Stacking of close-packed layers, with J₁, J₂, J₃, J₄ and K

An infinite stack of close-packed layers has each layer in position A, B or C, unlike the one below. Let σᵢ = +1 if the step to layer i is A→B, B→C or C→A, and −1 otherwise. The energy is the sum over i of w = −J₁σᵢ₋₁σᵢ − J₂σᵢ₋₂σᵢ − J₃σᵢ₋₃σᵢ − J₄σᵢ₋₄σᵢ − Kσᵢ₋₅σᵢ₋₃σᵢ₋₂σᵢ. Bound the least energy per layer, E₀, over all sequences, for (J₁, J₂, J₃, J₄, K) = (−6, −9, 4, −3, −5), (−1, −4, −1, −8, −2) and (−2, −4, −1, −2, −1).

Call a layer h if its two neighbours have the same position, and c otherwise. Then σ changes sign exactly at the h layers, so the letters fix every term. A sequence is a walk v → v′ on 16 states, the last four symbols, and w(x) is the cost of appending x. For any function u, u(v′) − u(v) telescopes, so E₀ ≥ min [w + u(v′) − u(v)] over all steps. Any cycle's mean cost is an upper bound, and the best u reaches the minimum mean cycle.

For (−6, −9, 4, −3, −5), no step is cheaper than appending h to hhhc, so E₀ ≥ −6 − 9 − 4 − 3 − 5 = −27. Let fₖ(v) = min [w + fₖ₋₁(v′)], with f₀ = 0, be the least cost of k steps from v.

v | w(c) | w(h) | f₁ | f₂ | f₃ | f₄ | f₅ | f₆ | f₇ | f₈
cccc | 19 | −19 | −19 | −26 | −47 | −56 | −57 | −72 | −89 | −94
ccch | −7 | 7 | −7 | −28 | −37 | −38 | −53 | −70 | −75 | −82
cchc | 21 | −21 | −21 | −30 | −31 | −46 | −63 | −68 | −75 | −84
cchh | −9 | 9 | −9 | −26 | −27 | −38 | −47 | −58 | −63 | −80
chcc | 3 | −3 | −3 | −6 | −21 | −34 | −43 | −46 | −63 | −76
chch | 9 | −9 | −9 | −10 | −25 | −42 | −47 | −54 | −63 | −74
chhc | 17 | −17 | −17 | −18 | −29 | −38 | −49 | −54 | −71 | −76
chhh | −5 | 5 | −5 | −32 | −37 | −44 | −53 | −64 | −69 | −86
hccc | 9 | −9 | −9 | −16 | −37 | −46 | −47 | −62 | −79 | −84
hcch | 3 | −3 | −3 | −18 | −29 | −30 | −43 | −60 | −65 | −72
hchc | 11 | −11 | −11 | −20 | −21 | −36 | −53 | −58 | −65 | −74
hchh | 1 | −1 | −1 | −16 | −33 | −38 | −45 | −54 | −65 | −70
hhcc | 13 | −13 | −13 | −16 | −31 | −42 | −43 | −56 | −73 | −78
hhch | −1 | 1 | −1 | −12 | −21 | −32 | −37 | −54 | −59 | −66
hhhc | 27 | −27 | −27 | −28 | −39 | −48 | −59 | −64 | −81 | −86
hhhh | −15 | 15 | −15 | −42 | −43 | −54 | −63 | −74 | −79 | −96

Cutting the walk into free pieces of k steps gives E₀ ≥ min fₖ/k = −27, −21, −47/3, −14, −63/5, −37/3, −89/7, −12. Karp's algorithm finds the cycle (chchhh) = 6H, which gives E₀ ≤ −9, leaving gaps of 64%, 43%, 24%, 18%, 13%, 12%, 13%, 11%. Gaps are relative to the full range of the energy per layer, from the minimum to the maximum mean cycle, 28. Take u = min [fₖ + 9k] over k = 0 to 8. Then no excess Δ = w + u(v′) − u(v) + 9 is negative:

v | u | Δ(c) | Δ(h)
cccc | −26 | 28 | 0
ccch | −16 | 0 | 24
cchc | −18 | 44 | 0
cchh | −8 | 0 | 12
chcc | −4 | 0 | 4
chch | −6 | 16 | 0
chhc | −8 | 24 | 0
chhh | −14 | 0 | 4
hccc | −16 | 8 | 0
hcch | −6 | 0 | 4
hchc | −8 | 24 | 0
hchh | −6 | 8 | 0
hhcc | −10 | 16 | 0
hhch | 0 | 0 | 4
hhhc | −18 | 44 | 0
hhhh | −24 | 0 | 24

Δ vanishes along chhh → hhhc → hhch → hchc → chch → hchh → chhh, which repeats (chchhh), the polytype 6H with layers ABCBAB, so E₀ = (J₁ + J₂ − J₃ + J₄ + K)/3 = −9. No other cycle ties. A cheapest fault, …(chchhh) chhh (chchhh)…, pays 4 on hhch → hchh. Now vary J₂ alone. As E₀ is concave, certificates at the crossings and limits (not shown) prove the whole table.

a ground state | E₀ | range
(ch) = 4H | 8 + J₂ | J₂ ≤ −25
(chchh) = 10H | (3J₂ − 10)/5 | −25 ≤ J₂ ≤ −15
(chchhh) = 6H | (J₂ − 18)/3 | −15 ≤ J₂ ≤ −6
(chhhh) = 15R | (−46 − J₂)/5 | −6 ≤ J₂ ≤ 19
(h) = 2H | 6 − J₂ | J₂ ≥ 19

For (−1, −4, −1, −8, −2), no step is cheaper than appending h to cccc, so E₀ ≥ −1 − 4 − 1 − 8 − 2 = −16.

v | w(c) | w(h) | f₁ | f₂ | f₃ | f₄
cccc | 16 | −16 | −16 | −30 | −32 | −36
ccch | −14 | 14 | −14 | −16 | −20 | −32
cchc | −2 | 2 | −2 | −6 | −18 | −32
cchh | 4 | −4 | −4 | −12 | −26 | −28
chcc | −4 | 4 | −4 | −16 | −30 | −32
chch | 6 | −6 | −6 | −14 | −22 | −36
chhc | 10 | −10 | −10 | −12 | −20 | −28
chhh | −8 | 8 | −8 | −22 | −24 | −32
hccc | 12 | −12 | −12 | −26 | −28 | −32
hcch | −10 | 10 | −10 | −12 | −16 | −28
hchc | −6 | 6 | −6 | −10 | −22 | −36
hchh | 8 | −8 | −8 | −16 | −30 | −32
hhcc | 0 | 0 | 0 | −12 | −26 | −28
hhch | 2 | −2 | −2 | −10 | −18 | −32
hhhc | 14 | −14 | −14 | −16 | −24 | −32
hhhh | −12 | 12 | −12 | −26 | −28 | −36

So E₀ ≥ min fₖ/k = −16, −15, −32/3, −9. Karp's algorithm finds the cycle (ccch) = 8H, which gives E₀ ≤ −8, leaving gaps of 33%, 29%, 11%, 4.2%. Gaps are relative to the full range, 24. Take u = min [fₖ + 8k] over k = 0 to 4. Then no excess Δ = w + u(v′) − u(v) + 8 is negative:

v | u | Δ(c) | Δ(h)
cccc | −14 | 24 | 0
ccch | −6 | 0 | 26
cchc | 0 | 0 | 6
cchh | −2 | 12 | 0
chcc | −6 | 0 | 16
chch | −4 | 14 | 0
chhc | −2 | 18 | 0
chhh | −6 | 0 | 12
hccc | −10 | 16 | 0
hcch | −2 | 0 | 18
hchc | −4 | 0 | 14
hchh | −6 | 20 | 0
hhcc | −2 | 0 | 8
hhch | 0 | 6 | 0
hhhc | −6 | 26 | 0
hhhh | −10 | 0 | 20

Δ vanishes along ccch → cchc → chcc → hccc → ccch, which repeats (ccch), the polytype 8H with layers ABCABACB, so E₀ = (J₃ + 2J₄ − J₁)/2 = −8. The only other such cycle, (chhh) = 8H, shares no state with it, so there is no residual entropy. Now vary J₂ alone.

a ground state | E₀ | range
(ch) = 4H | 10 + J₂ | J₂ ≤ −21
(cchch) = 15R | (8 + 3J₂)/5 | −21 ≤ J₂ ≤ −58/3
(cchchhhch) = 18H | (3J₂ − 32)/9 | −58/3 ≤ J₂ ≤ −55/3
(ccchchhhch) = 20H | (J₂ − 30)/5 | −55/3 ≤ J₂ ≤ −10
(ccch) = 8H | −8 | −10 ≤ J₂ ≤ 8
(chhhh) = 15R | (−32 − J₂)/5 | 8 ≤ J₂ ≤ 18
(h) = 2H | 8 − J₂ | J₂ ≥ 18

For (−2, −4, −1, −2, −1), no step is cheaper than appending h to cccc, so E₀ ≥ −2 − 4 − 1 − 2 − 1 = −10.

v | w(c) | w(h) | f₁ | f₂ | f₃ | f₄ | f₅ | f₆ | f₇
cccc | 10 | −10 | −10 | −16 | −20 | −20 | −22 | −24 | −32
ccch | −6 | 6 | −6 | −10 | −10 | −12 | −14 | −22 | −24
cchc | 4 | −4 | −4 | −4 | −6 | −8 | −16 | −18 | −20
cchh | 0 | 0 | 0 | −6 | −10 | −12 | −14 | −16 | −20
chcc | 4 | −4 | −4 | −8 | −12 | −14 | −14 | −16 | −24
chch | 0 | 0 | 0 | −2 | −4 | −12 | −14 | −16 | −16
chhc | 6 | −6 | −6 | −8 | −10 | −10 | −16 | −18 | −22
chhh | −2 | 2 | −2 | −10 | −12 | −14 | −14 | −20 | −22
hccc | 8 | −8 | −8 | −14 | −18 | −18 | −20 | −22 | −30
hcch | −4 | 4 | −4 | −8 | −8 | −10 | −12 | −20 | −22
hchc | 2 | −2 | −2 | −2 | −6 | −10 | −14 | −16 | −18
hchh | 2 | −2 | −2 | −4 | −12 | −14 | −16 | −16 | −22
hhcc | 6 | −6 | −6 | −10 | −14 | −14 | −16 | −18 | −26
hhch | −2 | 2 | −2 | −4 | −4 | −10 | −12 | −16 | −18
hhhc | 8 | −8 | −8 | −10 | −12 | −12 | −18 | −20 | −24
hhhh | −4 | 4 | −4 | −12 | −14 | −16 | −16 | −22 | −24

So E₀ ≥ min fₖ/k = −10, −8, −20/3, −5, −22/5, −4, −32/7. Karp's algorithm finds the cycle (chchhh) = 6H, which gives E₀ ≤ −8/3, leaving gaps of 58%, 42%, 32%, 18%, 14%, 11%, 15%. Gaps are relative to the full range, 38/3. Take u = min [fₖ + (8/3)k] over k = 0 to 7. Then no excess Δ = w + u(v′) − u(v) + 8/3 is negative:

v | u | Δ(c) | Δ(h)
cccc | −40/3 | 38/3 | 0
ccch | −6 | 0 | 38/3
cchc | −8/3 | 4 | 0
cchh | −2 | 4/3 | 0
chcc | −16/3 | 2/3 | 0
chch | −4/3 | 10/3 | 0
chhc | −10/3 | 14/3 | 0
chhh | −14/3 | 0 | 8/3
hccc | −34/3 | 26/3 | 0
hcch | −4 | 0 | 26/3
hchc | −2/3 | 0 | 0
hchh | −4 | 16/3 | 0
hhcc | −22/3 | 14/3 | 0
hhch | 0 | 0 | 2/3
hhhc | −16/3 | 26/3 | 0
hhhh | −20/3 | 0 | 20/3

Δ vanishes along chhh → hhhc → hhch → hchc → chch → hchh → chhh, which repeats (chchhh), the polytype 6H with layers ABCBAB, so E₀ = (J₁ + J₂ − J₃ + J₄ + K)/3 = −8/3. Other cycles, such as (cchchhhch) = 18H, have no excess either. In all, 10 steps on 9 states lie on such cycles. The largest eigenvalue of their adjacency matrix is the root 1.0983 of x⁹ − x³ − 1, whose logarithm, 0.094, is the residual entropy per layer. Now vary J₃ alone.

a ground state | E₀ | range
(cch) = 6H | (3J₃ − 1)/3 | J₃ ≤ −8/3
(cchch) = 15R | (3J₃ − 7)/5 | −8/3 ≤ J₃ ≤ −26/11
(cchchhhch) = 18H | (J₃ − 23)/9 | −26/11 ≤ J₃ ≤ −1
(chchhh) = 6H | (−9 − J₃)/3 | −1 ≤ J₃ ≤ 0
(chhh) = 8H | (−6 − J₃)/2 | 0 ≤ J₃ ≤ 8/3
(chh) = 9R | (−5 − 3J₃)/3 | J₃ ≥ 8/3